Lower bounds from smaller clusters, for charges (−2, +3, +2, −2) of masses (2, 1, 1, 1) in a plane

Four point charges move in a continuous plane, with H = Σ pᵢ²/2mᵢ + Σᵢ<ⱼ qᵢqⱼ/rᵢⱼ and ħ = 1. Particles 1 to 4 have charges −2, +3, +2, −2 and masses 2, 1, 1, 1. E is the bottom of the spectrum, at zero total momentum. Labels such as 12 name groups of particles. Bound E by splitting H.

Bounds are rounded outwards (lower ones down, upper ones up). Gaps, and percentages of them, come from the printed numbers.

If H is split into pieces, E is at least the sum of their ground energies. An attraction −g/r with kinetic energy νk²/2, where the momentum k is conjugate to the separation, has the ground energy −2g²/ν. An isolated pair has ν = 1/mᵢ + 1/mⱼ:
attracting pairs | g | ν | energy alone
12 | 6 | 1.5 | −48
13 | 4 | 1.5 | −64/3
24 | 6 | 2 | −36
34 | 4 | 2 | −16

Drop the repulsions (14, 23) and divide each particle's kinetic energy equally among its attractions. Rounded down, the pairs get ν₁₂ = ν₁₃ = 0.75; ν₂₄ = ν₃₄ = 1, so E ≥ −2[36/0.75 + 16/0.75 + 36/1 + 16/1] ≥ −242.67. Better, particle 1 gives 0.7 to 12 and 0.3 to 13; 2 gives 0.7 to 12 and 0.3 to 24; 3 gives 0.55 to 13 and 0.45 to 34; 4 gives 0.75 to 24 and 0.25 to 34. Then ν₁₂ = ν₂₄ = 1.05; ν₁₃ = ν₃₄ = 0.7, and E ≥ −2[2 × 36/1.05 + 2 × 16/0.7] ≥ −228.58.

At zero total momentum p₁ can be eliminated, and any combination Σcₙpₙ with cⱼ − cᵢ = 1 (and c₁ = 0) is conjugate to the separation of i and j. A semidefinite program picks
k₁₂ = p₂ + 0.328p₃ + 0.535p₄, ν₁₂ = 1.272
k₁₃ = 0.221p₂ + p₃ + 0.381p₄, ν₁₃ = 1.034
k₂₄ = −0.326p₂ + 0.167p₃ + 0.674p₄, ν₂₄ = 1.52
k₃₄ = 0.112p₂ − 0.497p₃ + 0.503p₄, ν₃₄ = 1.154
To three decimals, Σνk² is 1.499p₂² + 1.498p₃² + 1.497p₄² + 0.997p₂·p₃ + 0.997p₂·p₄ + p₃·p₄, and twice the kinetic energy is 1.5p₂² + 1.5p₃² + 1.5p₄² + p₂·p₃ + p₂·p₄ + p₃·p₄. Unrounded, the latter minus the former is positive semidefinite. So E ≥ −2[36/1.272 + 16/1.034 + 36/1.52 + 16/1.154] ≥ −162.65.

A triple can also keep part of a repulsion. Each takes a positive part of the kinetic form, which fixes its three ν (rounded here, with their shares of the isolated values; the rest of each is spent in triples that lack that pair). Its energy is at least inf (hφ)/φ for its Hamiltonian h and any φ > 0 (Barta). Here log φ is a polynomial of 255 terms in compactified distances, and Bernstein expansions verify the infimum. With optimized shares:
123: potential −2.52/r₁₂ − 3.8/r₁₃ + 3.54/r₂₃, with ν₁₂ = 0.5790 (39%), ν₁₃ = 1.1487 (77%), ν₂₃ = 0.5082 (25%). Its pair 13 alone would have −25.14, and the triple is above −25.624.
124: potential −3.48/r₁₂ − 4.2/r₂₄ + 3.84/r₁₄, with ν₁₂ = 0.9049 (60%), ν₂₄ = 1.3084 (65%), ν₁₄ = 0.3027 (20%). Its pair 24 alone would have −26.96, and the triple is above −32.596.
134: potential −0.2/r₁₃ − 0.28/r₃₄ + 0.16/r₁₄, with ν₁₃ = 0.09174 (6.1%), ν₃₄ = 0.13005 (6.5%), ν₁₄ = 0.01214 (0.81%). Its pair 34 alone would have −1.206, and the triple is above −1.747, by a smaller φ of 71 terms.
234: potential −1.8/r₂₄ − 3.72/r₃₄ + 2.46/r₂₃, with ν₂₄ = 0.6213 (31%), ν₃₄ = 1.5183 (76%), ν₂₃ = 0.3154 (16%). Its pair 34 alone would have −18.23, and the triple is above −18.603.
So E ≥ −25.624 − 32.596 − 1.747 − 18.603 ≥ −78.57.

From above, 200 correlated Gaussians give E ≤ −68.82, in ball arithmetic. Relative to that energy:
pieces | E ≥ | gap | seconds
pairs, equal shares | −242.67 | 253% | –
pairs, tuned shares | −228.58 | 232% | –
pairs, mixed momenta | −162.65 | 136% | 0.02
triples | −78.57 | 14% | 280
Thus −78.57 ≤ E ≤ −68.82, from the row for triples. Triples close 90% of the gap that pairs leave.

The rest is uncertified. The triples' own trial energies add up to −77.14, so up to about 15% of their gap comes from bounding them, and the rest from the splitting. With the repulsions dropped, the best triples would give about −156. In the Gaussian state the repulsion is 22.7 (14) and 26.2 (23), or 52% of the pairs' gap of 93.83. Each triple's mean in that state exceeds its bound. The last column is the loss, relative to |E|, of the best splitting without that triple and its copies.
triple | mean | excess, over all copies | loss without it
123 | −22.589 | 3.035 | 17%
124 | −29.254 | 3.342 | 29%
134 | −1.173 | 0.574 | under 0.5%
234 | −15.811 | 2.792 | 12%

The relaxations' optimal ⟨1/r⟩, beside the Gaussian state's:
pairs | coupling | pairs' optimum | triples' optimum | Gaussians
12 | −6 | 18.9 | 13 | 13.8
13 | −4 | 15.5 | 8.6 | 6.34
14 | +4 | dropped | 4.8 | 5.68
23 | +6 | dropped | 4.1 | 4.36
24 | −6 | 15.8 | 9.2 | 8.58
34 | −4 | 13.9 | 8.1 | 6.78